Ground-state bootstrap of two coupled Kerr oscillators

Bosonic modes a and b have, with no cut-off on the number of quanta,
  H = a†²a² − 2a†a + 2b†²b² − 0.5a†b†ab − 0.25(a†b† + ab).
Bound its lowest eigenvalue E₀ on both sides.

Bounds, including derived ones, are rounded outwards (lower ones down, upper ones up). Widths, growth factors and percentages come from the printed numbers.

H conserves a†a − b†b. Means are taken in a ground state, averaged over all phase rotations that fix H and complex conjugation, so they are real. The equations of motion are
  [a, H] = 2a†a² − 0.5b†ab − 2a − 0.25b†
  [b, H] = −0.5a†ab + 4b†b² − 0.25a†
Stationarity, ⟨[O, H]⟩ = 0, gives
  O = ab: 1.5⟨a†a²b⟩ + 3.5⟨b†ab²⟩ − 0.25⟨a†a⟩ − 2.5⟨ab⟩ − 0.25⟨b†b⟩ − 0.25 = 0
No operator lowers the ground energy, so ⟨O†[H, O]⟩ ≥ 0:
  O = a: −2⟨a†²a²⟩ + 0.5⟨a†b†ab⟩ + 2⟨a†a⟩ + 0.25⟨ab⟩ ≥ 0
  O = a†: 2⟨a†²a²⟩ − 0.5⟨a†b†ab⟩ + 2⟨a†a⟩ − 0.25⟨ab⟩ − 0.5⟨b†b⟩ − 2 ≥ 0
  O = b: 0.5⟨a†b†ab⟩ − 4⟨b†²b²⟩ + 0.25⟨ab⟩ ≥ 0
  O = b†: −0.5⟨a†b†ab⟩ + 4⟨b†²b²⟩ − 0.5⟨a†a⟩ − 0.25⟨ab⟩ + 8⟨b†b⟩ ≥ 0
  O = a†a: 0.25⟨ab⟩ ≥ 0
  O = a†b: 2.5⟨a†²b†a²b⟩ − 4.5⟨a†b†²ab²⟩ + 0.25⟨a†a²b⟩ + 3⟨a†b†ab⟩ − 0.25⟨b†ab²⟩ − 4.5⟨b†²b²⟩ + 0.5⟨ab⟩ − 2⟨b†b⟩ ≥ 0

For a short certificate, H equals −3.3 + Σ v†Gv, where the positive pivots of G's Gaussian elimination show that it is a sum of squares:
  v = (ab, b†b, a†a, a†b†, 1), G = [0.0462, 0.1663, 0.06821, −0.0151, −0.3; 0.1663, 0.958, −0.28639, −0.0313, −0.49229; 0.06821, −0.28639, 0.999473, −0.066, −1.5046805; −0.0151, −0.0313, −0.066, 0.00778, 0.15172; −0.3, −0.49229, −1.5046805, 0.15172, 3.291166], pivots ≈ 0.046, 0.36, 0.11, 5.4×10⁻⁴, 0.051
    v†Gv = 0.999473a†²a² + 0.00221(a†²b†a + a†a²b) − 0.0151(a†²b†² + a²b²) − 0.5188a†b†ab + 0.135(a†b†²b + b†ab²) + 0.958b†²b² − 2.002108a†a − 0.24558(a†b† + ab) − 0.0188b†b + 3.298946
  v = (b², a†b, a†²), G = [1.042, −0.135, 0.0151; −0.135, 0.0188, −0.00221; 0.0151, −0.00221, 0.000527], pivots ≈ 1.0, 0.0013, 2.6×10⁻⁴
    v†Gv = 0.000527a†²a² − 0.00221(a†²b†a + a†a²b) + 0.0151(a†²b†² + a²b²) + 0.0188a†b†ab − 0.135(a†b†²b + b†ab²) + 1.042b†²b² + 0.002108a†a − 0.00442(a†b† + ab) + 0.0188b†b + 0.001054
So E₀ ≥ −3.3. With squares only, the optimum has ⟨(a†a − 1)(a†a − 2)⟩ = −0.11, which no whole number of quanta allows. Imposing the sign of such products, near the mean numbers that diagonalization gives for the Kerr modes and their total, closes 49% of its distance from the best upper bound found below.

By themselves, squares O†O with O above degree 2 add nothing, since their leading terms can't cancel. They count in the rows that impose both ⟨O†O⟩ ≥ 0 and ⟨O†[H, O]⟩ ≥ 0, which do not use the products. The table has the least and greatest ⟨H⟩ that the constraints allow, for all O up to a degree, from exactly checked semidefinite duals. The width between them is relative to 1.93, the best upper bound's gain over the best coherent state, whose energy is about −1.266.

constraints | free moments | lower | upper | width | seconds
squares only | 9 | −3.2379 | none | — | 0.05
squares and such products | 9 | −3.2170 | none | — | 0.09
both, degree 2 | 14 | −3.2379 | −0.61 | 1.4 | 0.1
both, degree 3 | 23 | −3.229 | −2.82 | 0.21 | 0.2
both, degree 4 | 34 | −3.19520446 | −2.99 | 0.11 | 0.6
both, degree 5 | 47 | −3.19520446 | −3.19520445 | 5.2×10⁻⁹ | 3

A trial state with 30 oscillator states a mode gives E₀ ≤ −3.19520445. With constraints left out at degree 4, and a looser tolerance that alone can cost up to 2×10⁻⁸, each bound's distance from the opposite end of the best interval, [−3.19520446, −3.19520445], grows by the factor in brackets:

restriction | lower | upper
O above degree 2 only annihilates | −3.236 (×4.1×10⁶) | −0.80 (×12)
O above degree 2 has at most one creation operator | −3.220 (×2.5×10⁶) | −2.19 (×4.9)
no O above degree 2 mixes modes | −3.238 (×4.3×10⁶) | −2.29 (×4.4)
⟨O†[H, O]⟩ ≥ 0 only to degree 3, stationarity kept | −3.19520447 (×2.0) | −2.96 (×1.1)
⟨O†O⟩ only to degree 3 | −3.2017 (×6.5×10⁵) | −2.95 (×1.2)

With ⟨H⟩ at most the trial state's energy, the constraints bound other means, beside uncertified values.

mean of | certified at degree 4 | an optimum with squares only
a†a | [1.94104, 1.94105] | 1.77
b†b | [0.94104, 0.94105] | 0.95
a†²a² | [1.92207, 1.92208] | 1.44
a†b† + ab | [1.41655, 1.41656] | 1.31
a†b†ab | [1.92207, 1.92208] | 1.76

The best coherent state, rounded to a = 1.1 and b = 0.5, gives E₀ ≤ −1.257. On the Fock states |1, 0⟩, |2, 1⟩, |3, 2⟩,
  H = [−2, −0.25√2, 0; −0.25√2, −3, −0.25√6; 0, −0.25√6, 1],
and the vector (0.3, 1, 0.15) gives E₀ ≤ −3.1940. The ratio ⟨a†²a²⟩/⟨a†a⟩² is in [0.5101, 0.5102], so the number distribution is narrower than Poisson's. The covariance of a†a and b†b is positive, in [0.09544, 0.09549].